Weighted cluster bounds for the extended Hubbard model on a chain with triangles, pentagons and four sites per cell at n = 1/2

Spin-½ electrons move on an infinite one-dimensional lattice with sites A, B, C and D in each cell. Each cell's bonds, with the far end's cell offset in brackets, are of four types:
  α: A–B, A–D, A–B(1), A–D(1)
  β: B–C, C–D
  γ: B–D
  δ: C–C(1)
Each site has four bonds.

  H = Σ_bonds [−t T_ij + V n_i n_j] + Σ_sites U d_i,

with T_ij = Σ_σ (c†_iσ c_jσ + h.c.), n_i = n_i↑ + n_i↓ and d_i = n_i↑ n_i↓. Here t = 1, V = 2 and U = 4. There are n = 1/2 electrons per site, or 2 per cell, and e is the ground-state energy per site. How well do clusters of 2 to 8 sites bound e from below?

Bounds are rounded outwards (lower ones down, upper ones up), and levels are rounded down unless marked “about”. Unless stated otherwise, gaps and percentages come from the printed numbers.

Single bonds. Sharing each site's terms equally among its bonds writes H as a sum of two-site operators h.
  α, 4 per cell (1 = A, 2 = B): h = −T_12 + 2 n_1 n_2 + (d_1 + d_2). With N = 0 to 4 electrons the lowest levels are 0, −1, 1.5 − 0.5√17 ≥ −0.5616, 4 and 10.
  β, 2 per cell (1 = B, 2 = C): the same h as α.
  γ, 1 per cell (1 = B, 2 = D): the same h as α.
  δ, 1 per cell (1 = C, 2 = C): the same h as α.
The minima add, so e ≥ [4 × (−1) + 2 × (−1) − 1 − 1]/4 = −2.0000.

Upper bounds come from trial states. Uncorrelated sites, filled at random so as to minimize just the on-site terms, have energy 1. A Hartree–Fock state with no appreciable local spins and about equal densities on equivalent sites gives e ≤ −0.5505. Matrix-product states of bond dimension 16, 40 and 100 give e ≤ −0.5958, −0.5996 and −0.5999. A gap is the distance from a lower bound to −0.5999, relative to the energy 1 + 0.5999 = 1.5999 gained over the uncorrelated sites.

Anderson's clusters. Averaging a ground state over the lattice's symmetries keeps its energy and gives equivalent terms equal means. The equivalent sites are B ~ D. So if a cluster operator h has the same total coefficient, for each type of term, as one cell of H − μ Σ n_i, then 4e − 2μ = ⟨h⟩, which is at least the lowest level λ of h over all sectors of particle number and Sᶻ. Each bound has its own best μ, and a cluster's means refer to a mixture of the lowest states of h with the right density. Several clusters (I, II, …) may share h, and then their λ add. In equal sharing, each of them counts once for every symmetric copy that it has per cell. The table gives the lower bound on e when each total is shared equally, and when the shares are optimized. Sites are named by position, so B1 is site B of cell 1.
row | sites | shape | bonds | largest sector | equal weights | optimized | gap | seconds
(a) | B0 C0 D0; A0 B0 D0; B0 C0 C1 | triangle; triangle; path | 2β 1γ; 2α 1γ; 1β 1δ | 9 | −1.4302 | −1.3629 | 48% | 0.1
(b) | A0 B0 C0 D0; B0 C0 D0 C1 | two triangles; triangle, one dangling site | 2α 2β 1γ; 2β 1γ 1δ | 36 | −1.3648 | −1.2735 | 42% | 0.2
(c) | A0 B0 C0 D0 C1 | two triangles, one dangling site | 2α 2β 1γ 1δ | 100 | −1.1624 | −1.1513 | 34% | 0.1
(d) | A0 B0 C0 D0 B1 C1 | two triangles, two 5-rings | 3α 3β 1γ 1δ | 400 | −0.9605 | −0.9204 | 20% | 0.3
(e) | A0 C0 A1 B1 C1 D1 | three triangles, one dangling site | 4α 2β 1γ 1δ | 400 | −1.0186 | −0.9310 | 21% | 0.3
(f) | A0 B0 C0 D0 B1 C1 D1 | four triangles, four 5-rings | 4α 4β 2γ 1δ | 1225 | −0.7763 | −0.7763 | 11% | 0.5
(g) | A0 C0 A1 B1 C1 D1 C2 | three triangles, two dangling sites | 4α 2β 1γ 2δ | 1225 | −0.9801 | −0.8731 | 17% | 0.9
(h) | A0 B0 C0 D0 A1 B1 C1 D1 | five triangles, four 5-rings | 6α 4β 2γ 1δ | 4900 | −0.8130 | −0.6918 | 5.7% | 5
With equal weights (g) and (h) each lose to some smaller cluster.

Number the sites as listed, from 1. Row (a) has bonds β 12 23, γ 13 in I, α 12 13, γ 23 in II and β 12, δ 23 in III. Its optimized weights, at μ = 0.02, round to
  h on I = −0.13(T_12 + T_23)/2 − 0.67 T_13 + 2.64(d_1 + d_3)/2 + 1.02 d_2 + 2.07(n_1 n_2 + n_2 n_3)/2 + 0.66 n_1 n_3 − 0.5(n_1 + n_3)/2 − 0.89 n_2.
  h on II = −4(T_12 + T_13)/2 − 0.33 T_23 + 4 d_1 + 5.04(d_2 + d_3)/2 + 8(n_1 n_2 + n_1 n_3)/2 + 1.34 n_2 n_3 − 0.02 n_1 − 0.63(n_2 + n_3)/2.
  h on III = −1.87 T_12 − T_23 + 0.32 d_1 + 2.11 d_2 + 0.87 d_3 + 1.93 n_1 n_2 + 2 n_2 n_3 + 1.09 n_1 + 0.95 n_2 − 0.08 n_3.
With 0, 1, 2, … electrons the lowest levels are about 0.00, −0.998, −0.999, 0.24, 2.49, 6.67, 11.80 on I; 0.00, −3.178, −3.176, 1.32, 7.21, 24.17, 45.10 on II; 0.00, −1.314, −1.317, 0.23, 1.76, 11.32, 22.94 on III. The proved minima give e ≥ [−0.9989 − 3.1782 − 1.3175 + 0.02 × 2]/4 ≥ −1.3637. A separate certificate, not shown, has less rounded coefficients, and its own minima over all particle numbers give −1.3629.

Row (c) has bonds α 12 14, β 23 34, γ 24, δ 35. Its optimized weights, at μ = 1.43, round to
  h = −4(T_12 + T_14)/2 − 2(T_23 + T_34)/2 − T_24 − T_35 + 4 d_1 + 8(d_2 + d_4)/2 + 3.99 d_3 + 0.01 d_5 + 8(n_1 n_2 + n_1 n_4)/2 + 4(n_2 n_3 + n_3 n_4)/2 + 2 n_2 n_4 + 2 n_3 n_5 − 1.43 n_1 − 2.86(n_2 + n_4)/2 − 1.2 n_3 − 0.23 n_5.
The levels are about 0.00, −5.13, −7.466, −7.463, −7.459, −2.10, 5.54, 16.43, 29.85, 47.48, 68.56. The proved minimum gives e ≥ [−7.4660 + 1.43 × 2]/4 = −1.1515. A separate certificate with less rounded coefficients gives −1.1513.

Row (d) has bonds α 12 14 15, β 23 34 56, γ 24, δ 36. Its optimized weights, at μ = 1.13, round to
  h = −1.83(T_12 + T_14)/2 − 2.17 T_15 − 1.16(T_23 + T_34)/2 − 0.84 T_56 − T_24 − T_36 + 4 d_1 + 7.55(d_2 + d_4)/2 + 0.45 d_5 + 2.79 d_3 + 1.21 d_6 + 6.45(n_1 n_2 + n_1 n_4)/2 + 1.55 n_1 n_5 + 3.18(n_2 n_3 + n_3 n_4)/2 + 0.82 n_5 n_6 + 2 n_2 n_4 + 2 n_3 n_6 − 1.13 n_1 − 3.35(n_2 + n_4)/2 + 1.09 n_5 − 1.08 n_3 − 0.05 n_6.
The levels are about 0.00, −3.91, −5.943, −5.941, −4.91, −2.61, 0.46, 5.99, 13.64, 23.33, 35.53, 51.38, 70.96. The proved minimum gives e ≥ [−5.9434 + 1.13 × 2]/4 ≥ −0.9209. A separate certificate with less rounded coefficients gives −0.9204.

Row (h) has bonds α 12 14 16 18 56 58, β 23 34 67 78, γ 24 68, δ 37. In its certificate, at μ = 2.17, h is the sum over rows of the coefficient times the average of the operators.
operators | equal share | mean at equal shares (uncertified) | optimized coefficient, rounded
T_ij on α bonds, total −4:
  T_12, T_14 | 1/3 | 0.49 | −1.55
  T_16, T_18 | 1/3 | 0.48 | −1.79
  T_56, T_58 | 1/3 | 1.16 | −0.66
T_ij on β bonds, total −2:
  T_23, T_34 | 1/2 | 1.06 | −0.81
  T_67, T_78 | 1/2 | 0.52 | −1.19
T_ij on γ bonds, total −1:
  T_24 | 1/2 | 1.10 | −0.58
  T_68 | 1/2 | 1.10 | −0.42
d_i on A, total 4:
  d_1 | 1/2 | 0.01 | 3.99
  d_5 | 1/2 | 0.08 | 0.01
d_i on B and D, total 8:
  d_2, d_4 | 1/2 | 0.05 | 2.08
  d_6, d_8 | 1/2 | 0.06 | 5.92
d_i on C, total 4:
  d_3 | 1/2 | 0.05 | 2.09
  d_7 | 1/2 | 0.01 | 1.91
n_i n_j on α bonds, total 8:
  n_1 n_2, n_1 n_4 | 1/3 | 0.08 | 2.6
  n_1 n_6, n_1 n_8 | 1/3 | 0.09 | 3.87
  n_5 n_6, n_5 n_8 | 1/3 | 0.20 | 1.53
n_i n_j on β bonds, total 4:
  n_2 n_3, n_3 n_4 | 1/2 | 0.20 | 1.35
  n_6 n_7, n_7 n_8 | 1/2 | 0.10 | 2.65
n_i n_j on γ bonds, total 2:
  n_2 n_4 | 1/2 | 0.17 | 0.09
  n_6 n_8 | 1/2 | 0.19 | 1.91
n_i on A, total −2.17:
  n_1 | 1/2 | 0.25 | −1.86
  n_5 | 1/2 | 0.66 | −0.31
n_i on B and D, total −4.34:
  n_2, n_4 | 1/2 | 0.56 | −0.32
  n_6, n_8 | 1/2 | 0.56 | −4.02
n_i on C, total −2.17:
  n_3 | 1/2 | 0.58 | −0.8
  n_7 | 1/2 | 0.28 | −1.37
The terms that leave no choice add −T_37 + 2 n_3 n_7.
The levels are about 0.00, −3.86, −6.34, −7.106, −7.115, −7.107, −6.75, −5.02, −2.89, −0.56, 2.94, 8.69, 15.94, 24.43, 34.37, 46.95, 62.64. The proved minimum gives e ≥ [−7.1148 + 2.17 × 2]/4 = −0.6937. A separate certificate with less rounded coefficients gives −0.6918. Equal weights let ⟨T_56⟩ exceed ⟨T_16⟩ by 0.68, and the optimum brings both to about 0.74.

Reweighting (h) gains 0.1212, or 57% of its gap at equal weights. By the unrounded bounds of separate runs, reweighting only T_ij gives 67% of that gain, only n_i gives 46%, only n_i n_j gives 23% and only d_i gives 16%. Reweighting all but T_ij gives 71%, all but n_i gives 95%, all but n_i n_j gives 94% and all but d_i gives 77%.

The gap 0.0919 of (h) splits among the terms of H by the difference of their uncertified means:
term | coefficient per site | mean in the bound | in the best trial state | part of the gap
T_ij on α bonds | −1 | 0.7413 | 0.5494 | 0.192
T_ij on β bonds | −0.5 | 0.5025 | 0.9563 | −0.227
T_ij on γ bonds | −0.25 | 0.8907 | 1.3190 | −0.107
T_ij on δ bonds | −0.25 | 0.8534 | 0.1003 | 0.188
d_i on A | 1 | 0.0581 | 0.0113 | −0.047
d_i on B and D | 2 | 0.0383 | 0.0829 | 0.089
d_i on C | 1 | 0.0467 | 0.0236 | −0.023
n_i n_j on α bonds | 2 | 0.1485 | 0.1244 | −0.048
n_i n_j on β bonds | 1 | 0.1605 | 0.1390 | −0.022
n_i n_j on γ bonds | 0.5 | 0.1261 | 0.2912 | 0.083
n_i n_j on δ bonds | 0.5 | 0.0697 | 0.0967 | 0.014

Result: −0.6918 ≤ e ≤ −0.5999, a gap of 5.7%. The lower bound comes from the separate certificate for row (h). The best mean-field energy found, −0.5505, is too high by 0.0494 to 0.1413.